Certified correlations of a spin-½ Heisenberg strip with three sites, one triangle and one hexagon per cell

Each cell n ∈ ℤ has spins aₙ, bₙ and cₙ of length ½ (ħ = 1), and

H = Σₙ [2 aₙ·bₙ + aₙ·cₙ + aₙ·bₙ₊₁ + bₙ·cₙ + cₙ·aₙ₊₂].

Bound the mean of O = cₙ·aₙ₊₁, averaged over n, in every ground state, and then other correlations.

Bounds, including those on probabilities, are rounded outwards (lower ones down, upper ones up). Widths and probabilities come from the printed bounds.

The spectrum of O runs from −0.75 to 0.25. A matrix-product state of bond dimension χ = 48 has energy at most U = −1.7503 per cell. A ground state of H is a trial state for H + tΣₙO, so if that operator's energy is at least L(t), then t⟨O⟩ ≥ L(t) − U.

For t = 2, that operator is the sum of the translates of

K = 1.6 a₂·b₂ + 0.4 a₃·b₃ + a₂·c₂ + a₂·b₃ + b₂·c₂ + c₁·a₃ + 1.1 c₁·a₂ + 0.9 c₂·a₃.

The sectors of K begin at −2.5863 for total spin 0, −2.570 for 1, −1.062 for 2 and 2 for 3. So ⟨O⟩ ≥ (−2.587 + 1.7503)/2 ≥ −0.419.

For t = −1, take

K = 2 a₃·b₃ + a₃·c₃ + a₂·b₃ + b₃·c₃ + c₁·a₃ − c₁·a₂.

The cluster also holds b₂ and c₂, which this operator leaves free but the sectors count. The sectors of K begin at −(3 + 2√5)/4 ≈ −1.86803 for total spin ½, −(3 + 2√5)/4 ≈ −1.86803 for 3/2, −1.820 for 5/2 and 1.25 for 7/2. So ⟨O⟩ ≤ (−1.869 + 1.7503)/(−1) ≤ 0.119.

Averaged over translations, any state's density matrix on the consecutive sites b₁, c₁, a₂, b₂, c₂, a₃, b₃, c₃, a₄, b₄, c₄ (written b₁…c₄) has equal marginals on its first and last eight spins. Minimizing the energy over all such matrices, at round values of t picked with hindsight from the optimization below, gives:

t | L(t) | ⟨O⟩
−1 | −1.794 | ≤ 0.044
−0.5 | −1.769 | ≤ 0.038
−0.2 | −1.7644 | ≤ 0.071
0.2 | −1.7964 | ≥ −0.231
0.5 | −1.846 | ≥ −0.192
1 | −1.965 | ≥ −0.215

With t optimized for each side, and shown rounded, the interval closes as follows. Each row rests on separate certificates, which are not printed. Widths are fractions of the operator's spectral range.

best cluster tried of each length, by L(0) | L(0) | best t (lower, upper) | ⟨O⟩ | width | time
c₁…b₃ | −2.289 | 2.337, −3.42 | −0.406 to 0.205 | 61% | 0.05 s
c₁…c₃ | −1.987 | 2.34, −1.22 | −0.387 to 0.113 | 50% | 0.07 s
b₁…c₃ | −1.971 | 2.3, −1.206 | −0.372 to 0.097 | 47% | 0.09 s
c₁…b₄ | −1.793 | 0.678, −0.71 | −0.217 to 0.045 | 26% | 0.2 s
c₁…c₄ | −1.782 | 0.57, −0.598 | −0.204 to 0.036 | 24% | 0.5 s
b₁…c₄ | −1.774 | 0.489, −0.57 | −0.192 to 0.036 | 23% | 3 s

Without any U, b₁…c₄ allows −0.75 to 0.25; with U = −0.99999 (χ = 1), −0.614 to 0.25; with U = −1.602 (χ = 2), −0.350 to 0.177; with U = −1.675 (χ = 4), −0.290 to 0.114; with U = −1.725 (χ = 8), −0.234 to 0.069.

The same method bounds other means. The last two columns, from the density matrix that gives L(0) and from the trial state, are uncertified.

operator | spectral range | proved on b₁…c₄ | width | at L(0) | trial state
aₙ·bₙ | 1 | −0.626 to −0.326 | 30% | −0.466 | −0.529
aₙ·cₙ | 1 | −0.128 to 0.212 | 34% | 0.064 | 0.071
aₙ·bₙ₊₁ | 1 | −0.365 to −0.036 | 33% | −0.214 | −0.161
bₙ·cₙ | 1 | −0.413 to −0.029 | 38% | −0.282 | −0.229
cₙ·aₙ₊₂ | 1 | −0.503 to −0.291 | 21% | −0.411 | −0.373
cₙ·aₙ₊₁ | 1 | −0.192 to 0.036 | 23% | −0.088 | −0.068
bₙ·aₙ₊₁ | 1 | −0.120 to 0.047 | 17% | −0.028 | −0.045
cₙ·bₙ₊₁ | 1 | −0.084 to 0.109 | 19% | 0.012 | 0.021
aₙ·aₙ₊₁ | 1 | −0.004 to 0.168 | 17% | 0.089 | 0.083

These averages over n have consequences. The spins aₙ and bₙ are entangled for at least some n, as −0.326 < −0.25, the limit for separable states, and form a singlet with mean probability 57.6 to 87.6%. The spins cₙ and aₙ₊₂ are entangled for at least some n, as −0.291 < −0.25, and form a singlet with mean probability 54.1 to 75.3%. The signs of ⟨aₙ·cₙ⟩, ⟨cₙ·aₙ₊₁⟩, ⟨bₙ·aₙ₊₁⟩, ⟨cₙ·bₙ₊₁⟩ and ⟨aₙ·aₙ₊₁⟩ stay open.